Is there a bond in the 13qδg state of He₂³⁺?

An electron in ℝ³ has H = −½Δ − 2/r_A − 2/r_B in atomic units, with A and B fixed R apart. In ξ = (r_A+r_B)/R and η = (r_B−r_A)/R, the level that becomes 13q in the united atom, 13qδg, has axial angular momentum m = 2, no node in ξ and 10 nodes in η. With its energy E(R), does W = E + 4/R have a well, or dip under its limit at infinite R?

Bounds are rounded outwards (lower ones down, upper ones up), with the well's depth rounded down and distances after "good to" up. The percentage comes from the printed numbers.

At large R, 13qδg becomes the symmetric pair of n = 8 parabolic states with n₁ = 0, n₂ = 5, at −1/32. There W ≈ −1/32 + 2/R − 60/R² − 1392/R³ (uncertified), which repels at long range through the charges 2 and 1 of the fragments.

With E = −2p²/R², 2r_Ar_B(H−E) is the sum of X = −∂(ξ²−1)∂ + 4/(ξ²−1) + p²(ξ²−1) − 4Rξ on ξ > 1 and Y = −∂(1−η²)∂ + 4/(1−η²) + p²(1−η²) on |η| < 1. X's lowest eigenvalue α and Y's eleventh β grow with p and cancel at the level, so 13qδg lies above a trial energy exactly when α + β > 0 there. On Laguerre and Legendre series, X and Y are diagonal plus a sum of squares. Dropping the squares beyond a cut gives exact floors under α and β, and zeroing the coefficients beyond it gives ceilings.
An uncertified scan of the curve suggests three distances, and their energies the trial value W = −0.02151, where p² = 2R + 0.010755R²:
R = 100, p² ≈ 307.55: α ≥ −331 and β ≥ 334, so α + β ≥ 3.
R = 110, p² ≈ 350.14: α ≤ −364.77 and β ≤ 364.71, so α + β ≤ −0.06.
R = 120, p² ≈ 394.87: α ≥ −398.79 and β ≥ 398.83, so α + β ≥ 0.04.
So W is under −0.02151 at 110 but above it at 100 and 120, and has a minimum between. Shorter cuts at N Laguerre and L Legendre terms of the right parity show how many that takes:
N | L | W(100) ≥ | W(110) ≤ | W(120) ≥ | well? | time
3 | 8 | −0.022874 | −0.020185 | −0.029045 | undecided | 5 ms
3 | 9 | −0.022367 | −0.021190 | −0.022791 | undecided | 5 ms
3 | 10 | −0.021025 | −0.021475 | −0.022271 | undecided | 5 ms
3 | 11 | −0.020883 | −0.021516 | −0.021617 | undecided | 7 ms
4 | 12 | −0.020803 | −0.021521 | −0.021507 | yes | 6 ms
4 | 13 | −0.020803 | −0.021521 | −0.021504 | yes | 5 ms

Closer triples narrow it. W(114) is at least 9.9×10⁻⁶ under W(112) and 8.4×10⁻⁶ under W(116). W(114) is at least 8.3×10⁻⁸ under W(113.8) and 1.0×10⁻⁷ under W(114.2). So a minimum lies within 0.2 of 114, where W ≤ −0.021565.

Here are more enclosures along 13qδg. The kinetic energy T, and W's slope, which the virial theorem gives as −(W+T)/R from unrounded values, are uncertified.
R | E | W + 1/32 | T | slope
68 | [−0.0645, −0.0644] | [0.0255, 0.0257] | 0.0725 | −0.00098
91 | [−0.06293, −0.06292] | [0.01227, 0.01229] | 0.0447 | −0.00028
114 | [−0.05666, −0.05665] | [0.00967, 0.00969] | 0.0216 | 4×10⁻⁸
137 | [−0.05046, −0.05045] | [0.00998, 0.01000] | 0.0212 | 6.4×10⁻⁷
180 | [−0.04460, −0.04459] | [0.00887, 0.00889] | 0.0283 | −3.3×10⁻⁵
280 | [−0.03924, −0.03923] | [0.00629, 0.00631] | 0.0303 | −1.9×10⁻⁵

To cover the gaps between these points, note that the product RE falls as R grows, with slope −T. So a floor under E at R keeps W ≥ −0.0218 inwards as far as (RE + 4)/(−0.0218):
E(137) ≥ −0.05046 gives RW ≥ −2.91302, good to 133.7.
E(133.7) ≥ −0.05119 gives RW ≥ −2.844103, good to 130.5.
E(130.5) ≥ −0.05196 gives RW ≥ −2.78078, good to 127.6.
E(127.6) ≥ −0.05271 gives RW ≥ −2.725796, good to 125.1.
E(125.1) ≥ −0.05338 gives RW ≥ −2.677838, good to 122.9.
E(122.9) ≥ −0.054 gives RW ≥ −2.6366, good to 121.
E(121) ≥ −0.05455 gives RW ≥ −2.60055, good to 119.3.
E(119.3) ≥ −0.05505 gives RW ≥ −2.567465, good to 117.8.
E(117.8) ≥ −0.0555 gives RW ≥ −2.5379, good to 116.5.
E(116.5) ≥ −0.05589 gives RW ≥ −2.511185, good to 115.2.
In all, 24 steps reach 0, the shortest 1.1 long at R = 114. W ≥ −0.02162 takes 54 steps (0.3 s). W ≥ −0.021573 takes 146 steps (0.8 s).

So the least W for R ≤ 137 is in [−0.021573, −0.021565], a gap of 2.6% of the depth 0.000309 that comes next. Leaving the well outwards costs at least 0.000309 hartree, as W(137) ≥ −0.021256. Its bottom is at least 0.0096 above −1/32, so this well is only metastable.